An off-centre donor in a parabolic wire

The confinement has ω_x = 1 and ω_y = 1. In effective atomic units and without spin, H = ½p² + ½(x − 1)² + ½y² − 1/r. Enclose E, the lowest level with even parity under y → −y and even parity under z → −z, in the 3D continuum.

Bounds, including intermediate ones, are rounded outwards (lower ones down, upper ones up). Gaps and percentages come from the printed numbers.

Expanded, H = H₀ − 1/r with H₀ = ½p² + ½ρ² − x + 0.5, where ρ² = x² + y². Its normal modes have Ω = 1 along x; Ω = 1 along y, and motion along z is free. So its spectrum in the sector starts at E₀ = 1.

Dropping the harmonic terms leaves the Coulomb level n = 1, so E ≥ −1/2. Giving 0.36p² to the attraction puts its level n = 1 at −0.5/0.72. Then H₀ − 0.36p² starts at 1·√0.28 ≥ 0.5291. Together, E ≥ −0.1654. From above, the trial function e^(−λr) with nℓ, abs(m) = 1s, 0 has ⟨H⟩ = 0.5λ² − λ + 0.5 + 1/λ², and λ = 1.5 gives E ≤ 0.5695.

To prove E ≥ ε, show that H − ε has no negative eigenvalue. For a share t of the kinetic energy, write H − ε = [t(p² + λ²)/2 − 1/r] + W. The bracket is diagonal in the Sturmians, which are Coulomb functions with the common exponent λ and ⟨1/r⟩ = 1. Its entries are tλn − 1, with n = radial nodes + ℓ + 1, so only the first few are negative. If W ≥ 0, then W ≥ WP(PWP)⁻¹PW for any projector P (Aronszajn), and with P on a few Sturmians that leaves a finite matrix. For one function φ, with w = ⟨s, Wφ⟩ on each Sturmian s, the determinant changes sign, so that one negative eigenvalue is lifted, if ⟨φ, Wφ⟩ + Σw²/(tλn − 1) < 0. Sturmians left out of a table have w = 0.

Take t = 0.35, λ = 2 and ε = 0.1. Then H₀ − 0.175p² starts at 1·√0.65 ≥ 0.80622. That is at least ε + tλ²/2 = 0.8, so W ≥ 0. For the single Sturmian φ with nℓ, abs(m) = 1s, 0,
  Wφ = [1.3/r − 1.6 + ½ρ² − x]φ.
The table has each operator's element between s and φ at λ = 1. By scaling, w is their sum with the weights −1.6/2 = −0.8, 0.5/2³ = 0.0625 and −1/2² = −0.25, plus 1.3 for s = φ.
s (nℓ, abs(m)) | overlap | ρ² | x | w | tλn − 1 | w²/(tλn − 1)
1s, 0 | 1 | 2 | 0 | 0.6250 | −0.3 | −1.302
2s, 0 | −√2/2 | −3√2 | 0 | 0.3005 | 0.4 | 0.2258
2p, 1 | 0 | 0 | −√2 | 0.3536 | 0.4 | 0.3126
3s, 0 | 0 | 2√3 | 0 | 0.2165 | 1.1 | 0.04261
3p, 1 | 0 | 0 | √2/2 | −0.1768 | 1.1 | 0.02842
3d, 0 | 0 | −√6 | 0 | −0.1531 | 1.1 | 0.02131
4s, 0 | 0 | −1 | 0 | −0.06250 | 1.8 | 0.0022
4d, 0 | 0 | 1 | 0 | 0.06250 | 1.8 | 0.0022
The last column and ⟨φ, Wφ⟩ = 0.6250 add up to −0.042 < 0. That lifts the bracket's only negative entry, so E ≥ 0.1.

A mixture φ = Σ c·s does better, at t = 0.48, λ = 1.5 and ε = 0.162. Then H₀ − 0.24p² starts at 1·√0.52 ≥ 0.72111. That covers ε + tλ²/2 = 0.702. With ⟨X⟩ for ⟨s, Xφ⟩ at λ = 1.5,
  w = ⟨s, Wφ⟩ = 0.78·n·c − 0.787⟨1⟩ + 0.5⟨ρ²⟩ − ⟨x⟩.
s (nℓ, abs(m)) | c | ⟨1⟩ | ⟨ρ²⟩ | ⟨x⟩ | w | tλn − 1 | w²/(tλn − 1)
1s, 0 | 10 | 6.1953 | 4.6688 | 0.62854 | 4.6302 | −0.28 | −76.567
2s, 0 | 1 | −3.3807 | −8.4226 | −1.3333 | 1.3426 | 0.44 | 4.0968
2p, 1 | −1 | −1.3333 | −3.5556 | −4.9521 | 2.6636 | 0.44 | 16.124
3s, 0 | 0 | −0.81650 | 4.4578 | 1.0887 | 1.7828 | 1.16 | 2.7400
3p, 1 | 0 | 0.66667 | 5.3333 | 1.3649 | 0.77708 | 1.16 | 0.52056
3d, 2 | 0 | 0 | 0 | 1.3333 | −1.3333 | 1.16 | 1.5325
3d, 0 | 0 | 0 | −4.6917 | −0.76980 | −1.5761 | 1.16 | 2.1415
4s, 0 | 0 | 0 | 0.80827 | −0.31427 | 0.71841 | 1.88 | 0.275
4p, 1 | 0 | 0 | −3.3731 | 0.70273 | −2.3893 | 1.88 | 3.0366
4d, 2 | 0 | 0 | 0 | −0.54433 | 0.54433 | 1.88 | 0.158
4d, 0 | 0 | 0 | 0.448806 | 0.314270 | −0.089867 | 1.88 | 0.00430
4f, 1 | 0 | 0 | 1.8361 | 0 | 0.91805 | 1.88 | 0.448
5s, 0 | 0 | 0 | −0.93697 | 0 | −0.46849 | 2.6 | 0.0844
5p, 1 | 0 | 0 | 0.79505 | 0 | 0.39753 | 2.6 | 0.0608
5d, 0 | 0 | 0 | 0.78393 | 0 | 0.39197 | 2.6 | 0.0591
5f, 1 | 0 | 0 | −0.64915 | 0 | −0.32458 | 2.6 | 0.0405
Here Σ cw = 44.98 and the last column sums to −45.24. Their total is negative, so E ≥ 0.162.

Now P takes all Sturmians with n ≤ N. The upper bound is Rayleigh–Ritz's in the same shells, with its own λ, and both are checked in interval arithmetic.
N | functions | λ | t | lower | upper | gap/binding | seconds, given λ
1 | 1 | 1.9 | 0.374 | 0.11 | 0.57 | 0.59 | 0.03
2 | 3 | 1.5 | 0.485 | 0.171 | 0.306 | 0.17 | 0.04
3 | 7 | 2.5 | 0.22 | 0.192 | 0.251 | 0.075 | 0.03
5 | 22 | 2.5 | 0.215 | 0.2128 | 0.2208 | 0.010 | 0.05
7 | 50 | 2.5 | 0.214 | 0.21634 | 0.21745 | 0.0014 | 0.08
10 | 125 | 3 | 0.155 | 0.216982 | 0.217059 | 9.8e-5 | 0.2
14 | 308 | 3 | 0.155 | 0.2170327 | 0.21703532 | 3.3e-6 | 0.7
17 | 525 | 3 | 0.155 | 0.21703450 | 0.21703472 | 2.8e-7 | 2
The binding energy obeys 0.78296528 ≤ E₀ − E ≤ 0.78296550, and relative gaps use its lower end. The earlier lower bounds fall short of the best upper one by 92% (free atom), 49% (shared kinetic energy), 15% (one-function projection) and 7.0% (mixture). For a host like InAs (mass 0.023, permittivity 15) the energy unit is 2.78 meV, so this level lies about 2.18 meV below E₀.

Perturbation theory from −1/2 adds 1.5 at first order, and −43/12 (ℓ = 0), −2.25 (ℓ = 1) and −5/6 (ℓ = 2) at second order. Its total, −5.67, is below the best lower bound by 752% of the binding energy.

Keeping only the lowest angular momenta, at N = 10 and the same λ, with t searched afresh:
max ℓ | its weight in ψ at N = 17 (uncertified) | lower | upper
0 | 0.8079 | 0.04 | 0.51
1 | 0.1604 | 0.184 | 0.268
2 | 0.0222 | 0.205 | 0.235
3 | 0.0076 | 0.2133 | 0.2215
4 | 0.0011 | 0.2156 | 0.2189

The best Ritz function's moments (uncertified), with the first trial's in brackets, are ⟨1/r⟩ ≈ 1.14 (1.50), ⟨x²⟩ ≈ 0.778 (0.444), ⟨y²⟩ ≈ 0.377 (0.444), ⟨z²⟩ ≈ 0.803 (0.444) and ⟨x⟩ ≈ 0.579 (0).

Varying the offset, which leaves E₀ the same:
offset | binding at least | at most
0.1 | 1.01956 | 1.01957
0.6 | 0.92981 | 0.92982
1 | 0.78296 | 0.78297
1.3 | 0.65264 | 0.65266

The sector's lowest level of H + gx is concave in g, and its slope is the mean ⟨x⟩. So the chords between lower bounds at ±g and E ≤ 0.21703472 enclose that mean.
g | lower at g | lower at −g | mean ≥ | ≤
0.3 | 0.35689183 | 0.00235319 | 0.46 | 0.72
0.03 | 0.23403136 | 0.19929552 | 0.566 | 0.592
0.003 | 0.21876723 | 0.21529434 | 0.5775 | 0.5802